Envelope bounds from Coulomb and oscillator tangents

(a) A particle in three dimensions has H = −∇² + V with V = 4r² + 4 ln(r² + 1) (ħ²/2m = 1). E(n, ℓ) is the level with n radial nodes and angular momentum ℓ. Enclose E(0, 0), E(0, 2) and E(2, 1).
(b) As in (a), with V = 4r² + 4 ln(r² + 4).

Bounds are rounded outwards (lower ones down, upper ones up). Percentage gaps come from the rounded numbers as printed.

(a) Here V′ = 8r + 8r/(r² + 1), and
  (r²V′)′ = 24r² + 8r²(r² + 3)/(r² + 1)² ≥ 0
  (V′/r)′ = −16r/(r² + 1)² ≤ 0
So V is convex in −1/r and concave in r². It lies above each tangent A − Z/r, with levels A − Z²/(2n + 2ℓ + 2)², and below each tangent B + ω²r², with levels B + ω(4n + 2ℓ + 3).

E(0, 0). The best Coulomb contact solves r³V′ = 2, near r = 0.617. At r = 3/5, Z = r²V′ = 6372/2125 and A = V + rV′ = 2736/425 + 4 ln(34/25), so E ≥ 2736/425 + 4 ln(34/25) − (3186/2125)² > 5.4. For the oscillator r³V′ = 9/2 near 0.766. At r = 3/4, ω² = V′/(2r) = 164/25 and B = V − rV′/2 = 4 ln(25/16) − 36/25, so E ≤ 4 ln(25/16) − 36/25 + 3√(164/25) < 8.1.

E(0, 2). The best Coulomb contact solves r³V′ = 18, near r = 1.12. At r = 9/8, Z = r²V′ = 152361/9280 and A = V + rV′ = 45603/2320 + 4 ln(145/64), so E ≥ 45603/2320 + 4 ln(145/64) − (50787/18560)² > 15.4. For the oscillator r³V′ = 49/2 near 1.22. At r = 5/4, ω² = V′/(2r) = 228/41 and B = V − rV′/2 = 4 ln(41/16) − 100/41, so E ≤ 4 ln(41/16) − 100/41 + 7√(228/41) < 17.9.

E(2, 1). The best Coulomb contact solves r³V′ = 32, near r = 1.31. At r = 4/3, Z = r²V′ = 17408/675 and A = V + rV′ = 1984/75 + 4 ln(25/9), so E ≥ 1984/75 + 4 ln(25/9) − (2176/675)² > 20.1. For the oscillator r³V′ = 169/2 near 1.70. At r = 5/3, ω² = V′/(2r) = 86/17 and B = V − rV′/2 = 4 ln(34/9) − 50/17, so E ≤ 4 ln(34/9) − 50/17 + 13√(86/17) < 31.7.

The bounds, and their gap as a share of the state's kinetic energy, are
level | lower | upper | numerical (uncertified) | kinetic energy (uncertified) | gap
E(0, 0) | 5.4 | 8.1 | 7.87 | 3.73 | 72%
E(0, 2) | 15.4 | 17.9 | 17.64 | 8.21 | 30%
E(2, 1) | 20.1 | 31.7 | 30.94 | 14.3 | 81%

(b) Here V′ = 8r + 8r/(r² + 4), and
  (r²V′)′ = 24r² + 8r²(r² + 12)/(r² + 4)² ≥ 0
  (V′/r)′ = −16r/(r² + 4)² ≤ 0
So V is convex in −1/r and concave in r².

E(0, 0). The best Coulomb contact solves r³V′ = 2, near r = 0.672. At r = 2/3, Z = r²V′ = 392/135 and A = V + rV′ = 92/15 + 4 ln(40/9), so E ≥ 92/15 + 4 ln(40/9) − (196/135)² > 9.9. For the oscillator r³V′ = 9/2 near 0.825. At r = 3/4, ω² = V′/(2r) = 356/73 and B = V − rV′/2 = 4 ln(73/16) − 36/73, so E ≤ 4 ln(73/16) − 36/73 + 3√(356/73) < 12.3.

E(0, 2). The best Coulomb contact solves r³V′ = 18, near r = 1.17. At r = 6/5, Z = r²V′ = 34776/2125 and A = V + rV′ = 8244/425 + 4 ln(136/25), so E ≥ 8244/425 + 4 ln(136/25) − (5796/2125)² > 18.7. For the oscillator r³V′ = 49/2 near 1.27. At r = 4/3, ω² = V′/(2r) = 61/13 and B = V − rV′/2 = 4 ln(52/9) − 16/13, so E ≤ 4 ln(52/9) − 16/13 + 7√(61/13) < 21.0.

E(2, 1). The best Coulomb contact solves r³V′ = 32, near r = 1.36. At r = 4/3, Z = r²V′ = 7808/351 and A = V + rV′ = 928/39 + 4 ln(52/9), so E ≥ 928/39 + 4 ln(52/9) − (976/351)² > 23.0. For the oscillator r³V′ = 169/2 near 1.74. At r = 5/3, ω² = V′/(2r) = 280/61 and B = V − rV′/2 = 4 ln(61/9) − 100/61, so E ≤ 4 ln(61/9) − 100/61 + 13√(280/61) < 33.9.

The bounds, and their gap as a share of the state's kinetic energy, are
level | lower | upper | numerical (uncertified) | kinetic energy (uncertified) | gap
E(0, 0) | 9.9 | 12.3 | 12.18 | 3.28 | 73%
E(0, 2) | 18.7 | 21.0 | 20.90 | 7.57 | 30%
E(2, 1) | 23.0 | 33.9 | 33.67 | 13.8 | 79%